Onsager's bound for Fm¹¹⁺

In atomic units and in the continuum, 89 electrons around a fixed charge 100 have H = Σ (pᵢ²/2 − 100/rᵢ) + Σ 1/rᵢⱼ, with 3916 pairs. Bound the lowest energy E.

Final and intermediate bounds are rounded outwards (lower ones down, upper ones up), with their coefficients rounded in the safe direction. Gaps and percentages come from the printed numbers.

1. Bare shells. The repulsion is positive and can be dropped. The levels −5000/n², with 2n² places each, fill as 2, 8, 18, 32, 29, so E ≥ −5000·(2 + 8/4 + 18/9 + 32/16 + 29/25) = −45800.

2. Screened shells. Let v = δ/(e^(δr) − 1). Lowering the centrifugal 1/r² to v² + δv makes −100v solvable (Eckart), with levels −(100/n − nδ/2)²/2 for all ℓ < n. Once n²δ ≥ 200 a level counts as 0, which is higher. Their filled sum is at least
S = −(100 − δ/2)² − 4(50 − δ)² − 9(100/3 − 3δ/2)² − 16(25 − 2δ)² = −40000 + 3000δ − 177δ²/2, if δ ≥ 8, which unbinds n = 5 and leaves 29 of the 89 at zero energy.
A cloud with potential Q(1/r − v) turns p²/2 − 100/r into Q/100 of the screened operator plus 1 − Q/100 of the bare one, and each is filled separately.

3. Onsager's inequality. The kernel (1 − e^(−μr))/r < 1/r is positive definite, and completing its square about a potential u(r)/r with u(0) = 0 gives Σ 1/rᵢⱼ ≥ Σ u(rᵢ)/rᵢ − ½∫(u′² + u″²/μ²)dr − 89μ/2. For u = Q(1 − rv) the integral term is Q²(δ + δ³/(5μ²))(15 − π²)/36, and (15 − π²)/36 < 1/7. The best μ/δ is near (4Q²/3115)^(1/3). Here and below, the rows show the best Q from a scan of integers, and a few others.
Q = 44, μ = 1.4δ: E ≥ (11/25)S − (14/25)·45800 − (1936/7 + 1936/(35·1.4²) + 89·1.4/2)δ ≥ −43250 + 952.9δ − 38.94δ², at least −37430 for δ = 12.
Q = 66, μ = 1.8δ: E ≥ (33/50)S − (17/50)·45800 − (4356/7 + 4356/(35·1.8²) + 89·1.8/2)δ ≥ −41980 + 1239δ − 58.41δ², at least −35420 for δ = 11.
Q = 89, μ = 2.2δ: E ≥ (89/100)S − (11/100)·45800 − (7921/7 + 7921/(35·2.2²) + 89·2.2/2)δ ≥ −40640 + 1393δ − 78.77δ², at least −34490 for δ = 8.8.
Q = 100, μ = 2.3δ: E ≥ S − (10000/7 + 10000/(35·2.3²) + 89·2.3/2)δ ≥ −40000 + 1415δ − 88.5δ², at least −34350 for δ = 8.

4. A trial state. For this bound, take the filling 1s² 2p⁶ 2s² 3d¹⁰ 3s² 3p⁶ 4f¹⁴ 4s² 4p⁶ 4d¹⁰ 5g¹⁸ 5s² 5p⁶ 5d³, which needn't be the atom's own. Average over determinants and drop exchange. By Newton's theorem each pair repels by at most ⟨1/r⟩ of its later member, so each subshell sees a point charge Z* and can be hydrogenic. Within a nodeless one there is a further factor 1 − C(4n, 2n)/16ⁿ, at most 5/8 for 1s, 0.73 for 2p, 0.78 for 3d, 0.81 for 4f and 0.83 for 5g. Some combination of hydrogenic 3d, 4d and 5d is orthogonal to the 3d and 4d already chosen, and serves as 5d with energy at most −Z*²/50; likewise for 2s, 3s, 3p, 4s, 4p, 4d, 5s and 5p.
1s²: Z* = 100 − 5/16 = 99.6875, energy −2·99.6875²/2 ≤ −9937
2p⁶: Z* = 100 − 2 − 2.5·0.73 = 96.175, energy −6·96.175²/8 ≤ −6937
2s²: Z* = 100 − 8 − 0.5 = 91.5, energy −2·91.5²/8 ≤ −2093
3d¹⁰: Z* = 100 − 10 − 4.5·0.78 = 86.49, energy −10·86.49²/18 ≤ −4155
3s²: Z* = 100 − 20 − 0.5 = 79.5, energy −2·79.5²/18 ≤ −702
3p⁶: Z* = 100 − 22 − 2.5 = 75.5, energy −6·75.5²/18 ≤ −1900
4f¹⁴: Z* = 100 − 28 − 6.5·0.81 = 66.735, energy −14·66.735²/32 ≤ −1948
4s²: Z* = 100 − 42 − 0.5 = 57.5, energy −2·57.5²/32 ≤ −206
4p⁶: Z* = 100 − 44 − 2.5 = 53.5, energy −6·53.5²/32 ≤ −536
4d¹⁰: Z* = 100 − 50 − 4.5 = 45.5, energy −10·45.5²/32 ≤ −646
5g¹⁸: Z* = 100 − 60 − 8.5·0.83 = 32.945, energy −18·32.945²/50 ≤ −390
5s²: Z* = 100 − 78 − 0.5 = 21.5, energy −2·21.5²/50 ≤ −18
5p⁶: Z* = 100 − 80 − 2.5 = 17.5, energy −6·17.5²/50 ≤ −36
5d³: Z* = 100 − 86 − 1 = 13, energy −3·13²/50 ≤ −10
The sum is −29514, and rounding up, E ≤ −29510.

Result: −34350 ≤ E ≤ −29510. Relative to the trial state's total binding, 29510, the gaps are 55.2% (no repulsion) and 16.4% (Onsager). Screening with Q = 100 closes 70.3% of the first gap.

Uncertified slack: at Q = 100 and δ = 8 the true one-particle levels are 1s² −4608, 2s² −882, 2p⁶ −877, 3s² −228, 3p⁶ −223, 3d¹⁰ −212, 4s² −41, 4p⁶ −36, 4d¹⁰ −28, 4f¹⁴ −14, with 29 left near zero. They sum to about −20930, against S ≈ −21664, so step 2 loses 734. A numerical mean field with exchange gives −31250, which is 1740 below the trial bound. That leaves 2366 of the gap 4840 to Onsager's step and that estimate's own error.

Second case. Onsager's bound for Ds²¹⁺. 89 electrons around a fixed charge 110 have H = Σ (pᵢ²/2 − 110/rᵢ) + Σ 1/rᵢⱼ, with 3916 pairs.

1. Bare shells. The levels −6050/n², with 2n² places each, fill as 2, 8, 18, 32, 29, so E ≥ −6050·(2 + 8/4 + 18/9 + 32/16 + 29/25) ≥ −55420.

2. Screened shells. Their filled sum is at least
S = −(110 − δ/2)² − 4(55 − δ)² − 9(110/3 − 3δ/2)² − 16(55/2 − 2δ)² − (29/2)(22 − 5δ/2)² = −55418 + 4895δ − 1433δ²/8.

3. Onsager's inequality. The kernel (1 − e^(−μr))/r < 1/r is positive definite, and completing its square about a potential u(r)/r with u(0) = 0 gives Σ 1/rᵢⱼ ≥ Σ u(rᵢ)/rᵢ − ½∫(u′² + u″²/μ²)dr − 89μ/2. The best μ/δ is near (4Q²/3115)^(1/3).
Q = 44, μ = 1.4δ: E ≥ (2/5)S − (3/5)·55420 − (1936/7 + 1936/(35·1.4²) + 89·1.4/2)δ ≥ −55420 + 1590δ − 71.65δ², at least −46600 for δ = 11.
Q = 66, μ = 1.8δ: E ≥ (3/5)S − (2/5)·55420 − (4356/7 + 4356/(35·1.8²) + 89·1.8/2)δ ≥ −55420 + 2196δ − 107.5δ², at least −44210 for δ = 10.
Q = 89, μ = 2.2δ: E ≥ (89/110)S − (21/110)·55420 − (7921/7 + 7921/(35·2.2²) + 89·2.2/2)δ ≥ −55420 + 2684δ − 145.0δ², at least −43000 for δ = 9.3.
Q = 102, μ = 2.4δ: E ≥ (51/55)S − (4/55)·55420 − (10404/7 + 10404/(35·2.4²) + 89·2.4/2)δ ≥ −55420 + 2894δ − 166.1δ², at least −42820 for δ = 8.7.

4. A trial state.
1s²: Z* = 110 − 5/16 = 109.6875, energy −2·109.6875²/2 ≤ −12031
2p⁶: Z* = 110 − 2 − 2.5·0.73 = 106.175, energy −6·106.175²/8 ≤ −8454
2s²: Z* = 110 − 8 − 0.5 = 101.5, energy −2·101.5²/8 ≤ −2575
3d¹⁰: Z* = 110 − 10 − 4.5·0.78 = 96.49, energy −10·96.49²/18 ≤ −5172
3s²: Z* = 110 − 20 − 0.5 = 89.5, energy −2·89.5²/18 ≤ −890
3p⁶: Z* = 110 − 22 − 2.5 = 85.5, energy −6·85.5²/18 ≤ −2436
4f¹⁴: Z* = 110 − 28 − 6.5·0.81 = 76.735, energy −14·76.735²/32 ≤ −2576
4s²: Z* = 110 − 42 − 0.5 = 67.5, energy −2·67.5²/32 ≤ −284
4p⁶: Z* = 110 − 44 − 2.5 = 63.5, energy −6·63.5²/32 ≤ −756
4d¹⁰: Z* = 110 − 50 − 4.5 = 55.5, energy −10·55.5²/32 ≤ −962
5g¹⁸: Z* = 110 − 60 − 8.5·0.83 = 42.945, energy −18·42.945²/50 ≤ −663
5s²: Z* = 110 − 78 − 0.5 = 31.5, energy −2·31.5²/50 ≤ −39
5p⁶: Z* = 110 − 80 − 2.5 = 27.5, energy −6·27.5²/50 ≤ −90
5d³: Z* = 110 − 86 − 1 = 23, energy −3·23²/50 ≤ −31
The sum is −36959, and rounding up, E ≤ −36950.

Result: −42820 ≤ E ≤ −36950. Relative to the trial state's total binding, 36950, the gaps are 50.0% (no repulsion) and 15.9% (Onsager). Screening with Q = 102 closes 68.2% of the first gap.

Uncertified slack: at Q = 102 and δ = 8.7 the true one-particle levels are 1s² −5615, 2s² −1104, 2p⁶ −1098, 3s² −307, 3p⁶ −302, 3d¹⁰ −291, 4s² −74, 4p⁶ −69, 4d¹⁰ −60, 4f¹⁴ −44, 5s² −12, 5p⁶ −9.4, 5d¹⁰ −5.2, 6s² −4.1, 6p⁶ −3.5, 6d³ −2.5. They sum to about −27309, against (51/55)S − (4/55)·55420 ≈ −28501, so step 2 loses 1192. A numerical mean field with exchange gives −39076, which is 2126 below the trial bound. That leaves 2552 of the gap 5870 to Onsager's step and that estimate's own error.

Rescaling step 1 shows that a state with kinetic energy T has a nuclear attraction of at most 2√(55420T). In the state of energy E, T = −E ≥ 36950 by the virial theorem, and the repulsion is the attraction less 2T. That falls with T here, so ⟨Σ 1/rᵢⱼ⟩ ≤ 2√(55420·36950) − 2·36950 ≤ 16700.